Intermediate Hamiltonians for an exponential wall in two dimensions

In the continuum in two dimensions, H = −∇² + V(r) (ħ = 1, mass ½), with V(r) = 25e^r. Bound the lowest level E with m = 0 and with |m| = 1, by splitting off a solvable harmonic Hamiltonian H₀ and projecting the rest on N functions. Errors, in brackets, are relative to the kinetic energy.

Bounds are rounded outwards (lower ones down, upper ones up). Errors come from the printed numbers.

Write H = H₀ + W with W > 0. By Cauchy–Schwarz, W ≥ Σ|i⟩(B⁻¹)ᵢⱼ⟨j| for any N functions, where Bᵢⱼ = ⟨i|1/W|j⟩. Bazley takes H₀'s lowest eigenstates, so the levels are bounded below by those of an N×N matrix, but capped at the first level of H₀ that is left out. Ritz's upper bound uses ⟨i|W|j⟩ in place of B⁻¹. Integrals and eigenvalues are enclosed in interval arithmetic, and errors are measured from the middle of a validated node count's interval. The tables give that matrix's lowest eigenvalue, the cap, and the resulting bounds.

For m = 0, 42.476850 < E < 42.476851, with a kinetic energy near 6.72, and the next level is between 67.39840 and 67.39841, with a kinetic energy near 17.9. The base potential 25 + 36r² leaves W = −25 − 36r² + 25e^r. H₀'s levels begin 37, 61 and 85, and its first two reduced radial functions are √r e^(−3r²) and (1 − 6r²)√r e^(−3r²). In the first, ⟨1/W⟩ ≈ 0.2262297, whose inverse 4.42029 replaces ⟨W⟩ ≈ 5.57203. For N = 2, with normalized functions, B ≈ [[0.226230, 0.0761518], [0.0761518, 0.202957]] and B⁻¹ ≈ [[5.05927, −1.89830], [−1.89830, 5.63941]].
N | matrix's lowest | cap | lower | Ritz | lower, next level
1 | 41.420 | 61 | 41.42 (16%) | 42.573 (1.4%) | 61.0 (36%)
2 | 41.914 | 85 | 41.91 (8.4%) | 42.504 (0.40%) | 66.78 (3.5%)
3 | 42.185 | 109 | 42.18 (4.4%) | 42.4848 (0.12%) | 66.91 (2.7%)
4 | 42.307 | 133 | 42.30 (2.6%) | 42.4799 (0.045%) | 67.11 (1.6%)
6 | 42.3984 | 181 | 42.398 (1.2%) | 42.47763 (0.012%) | 67.29 (0.61%)

Lowering the base to 36r² − 11 makes W more nearly constant, but lowers the caps. In its lowest state, ⟨1/W⟩ ≈ 0.0241000, whose inverse 41.4938 replaces ⟨W⟩ ≈ 41.57203. For N = 2, with normalized functions, B ≈ [[0.02409998, 0.0007670833], [0.0007670833, 0.02365449]] and B⁻¹ ≈ [[41.5367, −1.34698], [−1.34698, 42.3190]].
N | matrix's lowest | cap | lower | Ritz | lower, next level
1 | 42.4938 | 25 | 25.0 (260%) | 42.573 (1.4%) | 25.0 (237%)
2 | 42.4637 | 49 | 42.463 (0.21%) | 42.504 (0.40%) | 49.0 (103%)
3 | 42.4667 | 73 | 42.466 (0.16%) | 42.4848 (0.12%) | 67.385 (0.075%)
4 | 42.47035 | 97 | 42.4703 (0.097%) | 42.4799 (0.045%) | 67.387 (0.064%)
6 | 42.47381 | 145 | 42.4738 (0.045%) | 42.47763 (0.012%) | 67.3941 (0.024%)
The cap sets the lower bound on E at N = 1.
The lowered base gives the better lower bound on E at N = 2, 3, 4 and 6.

For |m| = 1, 55.856481 < E < 55.856482, with a kinetic energy near 12.4, and the next level is between 79.57146 and 79.57148, with a kinetic energy near 23.8. The base potential 25 + 25r² leaves W = 25(−1 − r² + e^r). H₀'s levels begin 45, 65 and 85, and its first two reduced radial functions are r^(3/2) e^(−5r²/2) and (1 − 5r²/2)r^(3/2) e^(−5r²/2). In the first, ⟨1/W⟩ ≈ 0.0986529, whose inverse 10.1365 replaces ⟨W⟩ ≈ 11.4021. For N = 2, with normalized functions, B ≈ [[0.0986529, 0.0295999], [0.0295999, 0.0859110]] and B⁻¹ ≈ [[11.3052, −3.89513], [−3.89513, 12.9820]].
N | matrix's lowest | cap | lower | Ritz | lower, next level
1 | 55.137 | 65 | 55.13 (5.9%) | 56.41 (4.5%) | 65.0 (61%)
2 | 55.627 | 85 | 55.62 (1.9%) | 55.906 (0.40%) | 78.66 (3.8%)
3 | 55.7707 | 105 | 55.770 (0.70%) | 55.867 (0.085%) | 79.20 (1.6%)
4 | 55.8173 | 125 | 55.817 (0.32%) | 55.8597 (0.026%) | 79.42 (0.64%)
6 | 55.8445 | 165 | 55.844 (0.10%) | 55.85702 (0.0043%) | 79.534 (0.16%)

Lowering the base to 25r² − 5 makes W more nearly constant, but lowers the caps. In its lowest state, ⟨1/W⟩ ≈ 0.02433111, whose inverse 41.0996 replaces ⟨W⟩ ≈ 41.4021. For N = 2, with normalized functions, B ≈ [[0.02433111, 0.001944968], [0.001944968, 0.02255625]] and B⁻¹ ≈ [[41.3849, −3.56851], [−3.56851, 44.6413]].
N | matrix's lowest | cap | lower | Ritz | lower, next level
1 | 56.100 | 35 | 35.0 (168%) | 56.41 (4.5%) | 35.0 (187%)
2 | 55.84966 | 55 | 55.00 (6.9%) | 55.906 (0.40%) | 55.0 (103%)
3 | 55.84884 | 75 | 55.8488 (0.062%) | 55.867 (0.085%) | 75.0 (19%)
4 | 55.85221 | 95 | 55.8522 (0.035%) | 55.8597 (0.026%) | 79.559 (0.052%)
6 | 55.85508 | 135 | 55.8550 (0.012%) | 55.85702 (0.0043%) | 79.5670 (0.019%)
The cap sets the lower bound on E at N = 1 and 2.
The lowered base gives the better lower bound on E at N = 3, 4 and 6.